Where Temple's bound loses for ¹Ag, ³B₃u and ¹B₃u in He₄H⁷⁺ (flat bow tie, R = 1.25 bohr)

Two electrons move in the continuum around fixed nuclei: the equilateral triangles H–He(1)–He(2) and H–He(3)–He(4), of side R, point in opposite directions from H, in one plane, with He(1) on the same side as He(3), where R = 1.25. In atomic units Ĥ = h₁ + h₂ + 1/r₁₂, with h = −∇²/2 − 1/r_H − 2/r_He(1) − 2/r_He(2) − 2/r_He(3) − 2/r_He(4). Energies omit the nuclear repulsion, 4·2/1.25 + 2·4/1.25 + 2·4/2.165 + 2·4/2.5 ≈ 19.695. The point group is D2h, with H at (0, 0, 0) and He(1) at (−1.08, 0.63, 0) and the others placed by symmetry. In each of the sectors ¹Ag (totally symmetric), ³B₃u (transforming like x) and ¹B₃u, the levels are E₀ ≤ E₁ ≤ …, with each multiplet counted once. How is a trial function's residual spread over kinetic energy, and what does weighting it gain?

Bounds are rounded outwards (lower ones and ρ down, upper ones up), and gaps and percentages come from the printed numbers. Gaps, w and w·m are rounded up, and shares of ‖r‖² down.

Certified lower bounds on the levels of h include −7.010 (1ag), −6.444 (1b₃u), −5.444 (1b₂u), −5.074 (1b₁g) and −4.743 (2ag). Their sums bound the levels of Ĥ, as the repulsion is positive. Bazley's projection, 1/r₁₂ ≥ (Q r₁₂ Q)⁻¹ with Q spanned by the pairs of 27 orbitals, restores part of it:

sector | some low configurations without repulsion | Bazley's E₀ ≥ | Bazley's E₁ ≥
¹Ag | (1ag)² −14.020, (1b₃u)² −12.888, 1ag 2ag −11.753 | −13.237 | −12.100
³B₃u | 1ag 1b₃u −13.454, 1b₃u 2ag −11.187, 1b₂u 1b₁g −10.518 | −12.920 | −10.575
¹B₃u | 1ag 1b₃u −13.454, 1b₃u 2ag −11.187, 1b₂u 1b₁g −10.518 | −12.455 | −10.424

For a normalized ψ of K symmetrized correlated Gaussians, λ = ⟨Ĥ⟩ is an upper bound and r = (Ĥ − λ)ψ is the residual. If λ < ρ ≤ E₁, then (Ĥ − E₀)(Ĥ − ρ) ≥ 0, which gives Temple's E₀ ≥ λ − ‖r‖²/(ρ − λ). Even with half its kinetic energy, h is certified to stay above −9.8. So with T the electrons' kinetic energy and any s > 0, Ĥ + c ≥ (T + s)/2 for c = 19.6 + s/2. Dividing the product by Ĥ + c discounts the residual's short wavelengths, and gives the weighted bound E₀ ≥ λ − μ(ρ + c)/(ρ − λ) for a certified μ ≥ 2⟨r|(T + s)⁻¹|r⟩. Both norms are rounded up far enough to cover the rounding of λ.

Both norms come from m(t) = ⟨r|exp(−tT)|r⟩, in which kinetic energies above about 1/t are damped: ‖r‖² = m(0), and μ must be at least 2∫exp(−st)m(t)dt over t > 0. That integrand is convex, so trapezoids overestimate it, and any μ ≥ Σ w·m will do. The weight w is exp(−st) times the lengths of the intervals beside t, with 2/s for the unbounded one. Each sector's first table has m for several bases, and that sum for the largest, all rounded up. Its second compares some smaller bases' gaps with their error, estimated by the height δ of their λ above the best one.

¹Ag has ρ = −12.1, s = 2 and c = 20.6:

t | m, K = 8 | m, K = 32 | m, K = 128 | w | w·m
0 | 3.90 | 1.22 | 0.188 | 2.00×10⁻⁵ | 3.76×10⁻⁶
2×10⁻⁵ | not computed | not computed | 0.0156 | 0.000100 | 1.56×10⁻⁶
0.0001 | not computed | 0.336 | 0.00572 | 0.000480 | 2.75×10⁻⁶
0.0005 | not computed | 0.143 | 0.00207 | 0.00190 | 3.94×10⁻⁶
0.002 | 0.968 | 0.0599 | 0.000855 | 0.00947 | 8.10×10⁻⁶
0.01 | 0.421 | 0.0163 | 0.000268 | 0.0471 | 1.27×10⁻⁵
0.05 | 0.0997 | 0.00350 | 5.17×10⁻⁵ | 0.172 | 8.90×10⁻⁶
0.2 | 0.0146 | 0.000461 | 5.46×10⁻⁶ | 0.637 | 3.48×10⁻⁶
1 | 0.000890 | 3.04×10⁻⁵ | 2.45×10⁻⁷ | 0.244 | 5.98×10⁻⁸

The sum is at most 4.53×10⁻⁵. With μ = 4.53×10⁻⁵ and λ = −13.210724 the gap is 4.53×10⁻⁵·8.5/1.110724 ≤ 0.000347, against Temple's 0.188/1.110724 ≤ 0.170. So E₀ ∈ [−13.211071, −13.210724].

K | λ | δ | ‖r‖² | μ | Temple gap/δ | weighted gap/δ
1 | −12.803 | 0.408 | 8.43 | 0.706 | 29 | 21
2 | −13.022 | 0.189 | 7.58 | 0.326 | 43 | 16
4 | −13.121 | 0.0897 | 6.02 | 0.166 | 66 | 15
8 | −13.182 | 0.0287 | 3.90 | 0.0639 | 126 | 17
32 | −13.2096 | 0.00112 | 1.22 | 0.00280 | 982 | 19

³B₃u has ρ = −10.575, s = 5 and c = 22.1:

t | m, K = 8 | m, K = 32 | m, K = 128 | w | w·m
0 | 4.24 | 1.34 | 0.186 | 5.00×10⁻⁶ | 9.30×10⁻⁷
5×10⁻⁶ | not computed | not computed | 0.0224 | 2.00×10⁻⁵ | 4.48×10⁻⁷
2×10⁻⁵ | not computed | not computed | 0.00920 | 9.50×10⁻⁵ | 8.74×10⁻⁷
0.0001 | not computed | 0.258 | 0.00291 | 0.000480 | 1.40×10⁻⁶
0.0005 | 1.58 | 0.0658 | 0.00101 | 0.00190 | 1.92×10⁻⁶
0.002 | 0.673 | 0.0227 | 0.000383 | 0.00941 | 3.61×10⁻⁶
0.01 | 0.247 | 0.00705 | 0.000115 | 0.0457 | 5.26×10⁻⁶
0.05 | 0.0507 | 0.00166 | 2.00×10⁻⁵ | 0.148 | 2.96×10⁻⁶
0.2 | 0.00683 | 0.000220 | 1.97×10⁻⁶ | 0.203 | 4.00×10⁻⁷

The sum is at most 1.79×10⁻⁵. With μ = 1.79×10⁻⁵ and λ = −12.9140133 the gap is 1.79×10⁻⁵·11.525/2.3390133 ≤ 0.0000882, against Temple's 0.186/2.3390133 ≤ 0.0796. So E₀ ∈ [−12.9141015, −12.9140133].

K | λ | δ | ‖r‖² | μ | Temple gap/δ | weighted gap/δ
2 | −12.790 | 0.124 | 8.30 | 0.194 | 30 | 8.1
4 | −12.856 | 0.0580 | 5.95 | 0.0884 | 45 | 7.7
8 | −12.898 | 0.0160 | 4.24 | 0.0318 | 114 | 9.9
16 | −12.9111 | 0.00291 | 2.05 | 0.00626 | 302 | 11
32 | −12.91351 | 0.000503 | 1.34 | 0.00122 | 1139 | 12

¹B₃u has ρ = −10.424, s = 5 and c = 22.1:

t | m, K = 8 | m, K = 32 | m, K = 128 | w | w·m
0 | 5.17 | 1.36 | 0.246 | 2.00×10⁻⁵ | 4.92×10⁻⁶
2×10⁻⁵ | not computed | not computed | 0.0192 | 0.000100 | 1.92×10⁻⁶
0.0001 | not computed | 0.351 | 0.00688 | 0.000480 | 3.31×10⁻⁶
0.0005 | 2.59 | 0.133 | 0.00226 | 0.00190 | 4.30×10⁻⁶
0.002 | 1.24 | 0.0485 | 0.000863 | 0.00941 | 8.13×10⁻⁶
0.01 | 0.326 | 0.0131 | 0.000240 | 0.0457 | 1.10×10⁻⁵
0.05 | 0.0702 | 0.00291 | 4.18×10⁻⁵ | 0.148 | 6.19×10⁻⁶
0.2 | 0.0132 | 0.000400 | 4.70×10⁻⁶ | 0.203 | 9.55×10⁻⁷

The sum is at most 4.08×10⁻⁵. With μ = 4.08×10⁻⁵ and λ = −12.383337 the gap is 4.08×10⁻⁵·11.676/1.959337 ≤ 0.000244, against Temple's 0.246/1.959337 ≤ 0.126. So E₀ ∈ [−12.383581, −12.383337].

K | λ | δ | ‖r‖² | μ | Temple gap/δ | weighted gap/δ
1 | −12.016 | 0.367 | 10.1 | 0.539 | 17 | 11
2 | −12.241 | 0.142 | 8.24 | 0.223 | 32 | 10
4 | −12.323 | 0.0603 | 5.74 | 0.101 | 50 | 10
8 | −12.359 | 0.0243 | 5.17 | 0.0473 | 110 | 12
16 | −12.3788 | 0.00454 | 2.28 | 0.00988 | 257 | 13

At most 2.72 m(t) of ‖r‖² can lie at kinetic energies T < 1/t, so the rest lies higher. That share is shown for the largest basis, using a lower bound on its ‖r‖². The table also gives the factors by which the error and the two norms fall as K grows, and the enclosure's width relative to the ionization energy (the ion's ground energy, from a separate trial function, less this level's upper bound: −7.009 + 13.210 = 6.201 for ¹Ag, −7.009 + 12.914 = 5.905 for ³B₃u, −7.009 + 12.383 = 5.374 for ¹B₃u).

sector | share of ‖r‖² | K | δ falls by | μ by | ‖r‖² by | width | seconds for the largest basis
¹Ag | 1 − 2.72·0.0156/0.187 ≥ 77% at T > 50000 | 4 → 32 | 80 | 59 | 4.9 | 0.0056% | 54
³B₃u | 1 − 2.72·0.00920/0.185 ≥ 86% at T > 50000 | 8 → 32 | 32 | 26 | 3.2 | 0.0015% | 56
¹B₃u | 1 − 2.72·0.0192/0.244 ≥ 78% at T > 50000 | 4 → 16 | 13 | 10 | 2.5 | 0.0045% | 53